Temple's inequality for a well between two plateaus

(a) A particle on the line has H = −d²/dx² + V with V = 4 tanh⁴x − (1/2) tanh²x − tanh x (ħ²/2m = 1). E₀ is its lowest energy. Enclose E₀ from the mean and variance of H in simple states, with a proved bound on the next level.
(b) As in (a), with V = 4 tanh⁴x − tanh²x − tanh x.
(c) As in (a), with V = 4 tanh⁴x − 2 tanh²x − tanh x.

Bounds are rounded outwards (lower ones down, upper ones up), ρ is rounded down, and energy variances are rounded up. Gaps and percentages come from the rounded numbers as printed.

(a) Put t = tanh x ∈ (−1, 1), so that t′ = 1 − t² and V = 4t⁴ − t²/2 − t, which tends to 9/2 on the left and 5/2 on the right.

Let E₁ be the bottom of the rest of the spectrum. The Rosen–Morse potential V₀ = 6t² − t has levels eₙ = 6 − (2 − n)² − (1/4)/(2 − n)² while 2 − n > √2/2, and a continuum from 5. Since
  V − V₀ + 169/64 = 4t⁴ − 13t²/2 + 169/64 = 4(t² − 13/16)² ≥ 0
min–max gives E₁ ≥ 19/4 − 169/64 = 135/64.

If E₁ ≥ ρ, then (H − E₀)(H − ρ) ≥ 0, so a state of mean energy η < ρ and variance σ² gives Temple's bounds η − σ²/(ρ − η) ≤ E₀ ≤ η. Take ρ = 21/10.

For ψ = φ = e^(x/2) (sech x)^(11/8), (H − 9/8)ψ = (4t⁴ − 241t²/64 + 3t/8)φ. Averaging over the normalized φ², (n + 11/4)⟨tⁿ⁺¹⟩ = n⟨tⁿ⁻¹⟩ + ⟨tⁿ⟩, so ⟨t⟩ = 4/11, ⟨t²⟩ = 4/11, ⟨t³⟩ = 48/209, ⟨t⁴⟩ = 48/209, ⟨t⁵⟩ = 320/1881, ⟨t⁶⟩ = 320/1881 and ⟨t⁸⟩ = 256/1881. Then
  (ψ, (H − 9/8)ψ) = ⟨4t⁴ − 241t²/64 + 3t/8⟩ = 192/209 − 241/176 + 3/22 = −1051/3344
  ‖(H − 9/8)ψ‖² = ⟨16t⁸ − 241t⁶/8 + 3t⁵ + 58081t⁴/4096 − 723t³/256 + 9t²/64⟩ = 4096/1881 − 9640/1881 + 320/627 + 174243/53504 − 2169/3344 + 9/176 = 35657/160512
so η = 9/8 − 1051/3344 = 2711/3344 and σ² = 35657/160512 − (1051/3344)² < 0.124. Thus E₀ ≥ 2711/3344 − 0.124/(21/10 − 2711/3344) > 0.714.

So 0.714 ≤ E₀ ≤ 0.811, a gap of 8.4% of the zero-point energy (1.16). Numerically (uncertified) E₀ ≈ 0.7768. On the same scale the lower bound misses it by 5.4%, and the upper by 2.9%. By Eckart's inequality this state has a squared overlap of at least (ρ − η)/(ρ − E₀) ≥ (21557/16720)/(21/10 − 0.714) ≥ 0.93 with the true one.

(b) Put t = tanh x ∈ (−1, 1), so that t′ = 1 − t² and V = 4t⁴ − t² − t, which tends to 4 on the left and 2 on the right.

The Rosen–Morse potential V₀ = 6t² − t has levels eₙ = 6 − (2 − n)² − (1/4)/(2 − n)² while 2 − n > √2/2, and a continuum from 5. Since
  V − V₀ + 49/16 = 4t⁴ − 7t² + 49/16 = 4(t² − 7/8)² ≥ 0
min–max gives E₁ ≥ 19/4 − 49/16 = 27/16.

Take ρ = 27/16.

For ψ = φ = e^(x/2) (sech x)^(4/3), (H − 13/12)ψ = (4t⁴ − 37t²/9 + t/3)φ. Averaging over the normalized φ², (n + 8/3)⟨tⁿ⁺¹⟩ = n⟨tⁿ⁻¹⟩ + ⟨tⁿ⟩, so ⟨t⟩ = 3/8, ⟨t²⟩ = 3/8, ⟨t³⟩ = 27/112, ⟨t⁴⟩ = 27/112, ⟨t⁵⟩ = 81/448, ⟨t⁶⟩ = 81/448 and ⟨t⁸⟩ = 243/1664. Then
  (ψ, (H − 13/12)ψ) = ⟨4t⁴ − 37t²/9 + t/3⟩ = 27/28 − 37/24 + 1/8 = −19/42
  ‖(H − 13/12)ψ‖² = ⟨16t⁸ − 296t⁶/9 + 8t⁵/3 + 1369t⁴/81 − 74t³/27 + t²/9⟩ = 243/104 − 333/56 + 27/56 + 1369/336 − 37/56 + 1/24 = 477/1456
so η = 13/12 − 19/42 = 53/84 and σ² = 477/1456 − (19/42)² < 0.123. Thus E₀ ≥ 53/84 − 0.123/(27/16 − 53/84) > 0.514.

So 0.514 ≤ E₀ ≤ 0.631, a gap of 11% of the zero-point energy (1.11). Numerically (uncertified) E₀ ≈ 0.6075. On the same scale the lower bound misses it by 8.4%, and the upper by 2.1%. By Eckart's inequality this state has a squared overlap of at least (ρ − η)/(ρ − E₀) ≥ (355/336)/(27/16 − 0.514) ≥ 0.9 with the true one.

(c) Put t = tanh x ∈ (−1, 1), so that t′ = 1 − t² and V = 4t⁴ − 2t² − t, which tends to 3 on the left and 1 on the right.

The Rosen–Morse potential V₀ = 77t²/16 − 7t/8 has levels eₙ = 77/16 − (7/4 − n)² − (49/256)/(7/4 − n)² while 7/4 − n > √7/4, and a continuum from 63/16. Since
  V − V₀ + 61/20 = 4t⁴ − 109t²/16 − t/8 + 61/20 = 4(t² − 5/6)² + (1 − t)(7t/48 + 13/48) + 1/720 ≥ 0
min–max gives E₁ ≥ 563/144 − 61/20 = 619/720.

Take ρ = 17/20.

For ψ = φ = e^(x/2) sech x, (H − 3/4)ψ = (4t⁴ − 4t²)φ. Averaging over the normalized φ², (n + 2)⟨tⁿ⁺¹⟩ = n⟨tⁿ⁻¹⟩ + ⟨tⁿ⟩, so ⟨t²⟩ = 1/2, ⟨t⁴⟩ = 3/8, ⟨t⁶⟩ = 5/16 and ⟨t⁸⟩ = 35/128. Then
  (ψ, (H − 3/4)ψ) = ⟨4t⁴ − 4t²⟩ = 3/2 − 2 = −1/2
  ‖(H − 3/4)ψ‖² = ⟨16t⁸ − 32t⁶ + 16t⁴⟩ = 35/8 − 10 + 6 = 3/8
so η = 3/4 − 1/2 = 1/4 and σ² = 3/8 − (1/2)² = 1/8. Thus E₀ ≥ 1/4 − (1/8)/(17/20 − 1/4) = 1/24 > 0.041.

So 0.041 ≤ E₀ ≤ 0.250, a gap of 26% of the binding energy (0.791 below the continuum at 1). Numerically (uncertified) E₀ ≈ 0.2091. On the same scale the lower bound misses it by 21%, and the upper by 5.2%. By Eckart's inequality this state has a squared overlap of at least (ρ − η)/(ρ − E₀) ≥ (3/5)/(17/20 − 0.041) ≥ 0.74 with the true one.